Ranking five arrangements of Be₂Li⁹⁺ at R = 1.25 bohr

Two electrons move in the continuum around fixed charges Z = 4, 4 and 3. In atomic units Ĥ is the sum of h = −∇²/2 − ΣZ/r for each electron and the Coulomb energies among the electrons and among the centres. With R = 1.25, the shapes are:
(a) Be(1), Li and Be(2) lie on a line in that order, with spacing R (D∞h)
(b) Be(1), Be(2) and Li lie on a line in that order, with spacing R (C∞v)
(c) Be(1) and Be(2) are each a distance R from Li, at an angle of 90° (C2v, in the yz plane)
(d) Be(1) and Be(2) are each a distance R from Li, at an angle of 120° (C2v, in the yz plane)
(e) Be(1), Be(2) and Li form an equilateral triangle of side R (C2v, in the yz plane)
How are their lowest singlets and triplets ordered?

Bounds are rounded outwards (lower ones down, upper ones up). Widths come from the printed bounds.

Each shape's own Coulomb energy, and certified bounds on its lowest one-electron levels, are:

shape | centres' energy | lower bounds on the levels of h
(a) | 2·12/1.25 + 16/2.5 = 25.6 | 1σg −12.202, 1σu −12.056, 2σg −10.538
(b) | 12/1.25 + 16/1.25 + 12/2.5 = 27.2 | 1σ −13.720, 2σ −12.358, 3σ −9.365
(c) | 2·12/1.25 + 16/1.7678 ≈ 28.251 | 1a₁ −12.945, 1b₂ −12.650, 2a₁ −10.677
(d) | 2·12/1.25 + 16/2.165 ≈ 26.590 | 1a₁ −12.472, 1b₂ −12.291, 2a₁ −10.611
(e) | 2·12/1.25 + 16/1.25 = 32 | 1a₁ −14.162, 1b₂ −13.262, 2a₁ −10.843

The electrons' repulsion is positive, so filling those levels gives a lower bound, called bare. Bazley's bound restores part of the repulsion, by the Cauchy–Schwarz inequality 1/r₁₂ ≥ (Q r₁₂ Q)⁻¹ on a set Q of orbital pairs. Correlated Gaussians give the upper bound. If that lies below Bazley's bound ρ on the next level of the same symmetry (or a later one, if several are treated together), their residual, weighted by the inverse kinetic energy, gives a third lower bound (Temple and Lehmann). The lowest singlet has no node and so is totally symmetric, while for other spins the lower bounds are taken over every symmetry and Gaussians are tried in the likeliest. The leading configurations' weights are uncertified. Energies below include the centres' own, unrounded. Each enclosure's width is divided by the difference between the table's highest and lowest upper bounds, and braces group overlapping enclosures.

singlet | lowest found | bare | Bazley | best enclosure | width
(a) | ¹Σg⁺ (1σg)² 59% | 1.196 | 1.776 | [1.7837849, 1.7838448] | 0.0018%
(b) | ¹Σ⁺ (1σ)² 64% | −0.240 | 1.470 | [1.595336, 1.596188] | 0.025%
(c) | ¹A₁ (1a₁)² 69% | 2.360 | 3.201 | [3.223668, 3.223863] | 0.0057%
(d) | ¹A₁ (1a₁)² 62% | 1.646 | 2.313 | [2.329064, 2.329201] | 0.0040%
(e) | ¹A₁ (1a₁)² 89% | 3.676 | 4.946 | [5.013717, 5.013887] | 0.0050%

So (b) < (a) < (d) < (c) < (e), with (b) the lowest of these by at least 0.1875969. Of 10 comparisons with the upper bounds, the bare bounds settle 8, Bazley's 10 and the best 10. Without the centres' energy the order is (e) < (b) < (c) < (d) < (a).

triplet | lowest found | bare | Bazley | best enclosure | width
(a) | ³Σu⁺ 1σg 1σu over 99% | 1.342 | 1.791 | [1.7970224, 1.7970492] | 0.00073%
(b) | ³Σ⁺ 1σ 2σ over 99% | 1.122 | 1.934 | [1.9877013, 1.9877811] | 0.0022%
(c) | ³B₂ 1a₁ 1b₂ over 99% | 2.655 | 3.269 | [3.2860582, 3.2860959] | 0.0010%
(d) | ³B₂ 1a₁ 1b₂ over 99% | 1.827 | 2.337 | [2.3512255, 2.3512709] | 0.0012%
(e) | ³B₂ 1a₁ 1b₂ over 99% | 4.576 | 5.424 | [5.4593903, 5.4594360] | 0.0012%

So (a) < (b) < (d) < (c) < (e), with (a) the lowest of these by at least 0.1906521. Of 10 comparisons with the upper bounds, the bare bounds settle 8, Bazley's 10 and the best 10. Without the centres' energy the order is (e) < (b) < (c) < (d) < (a).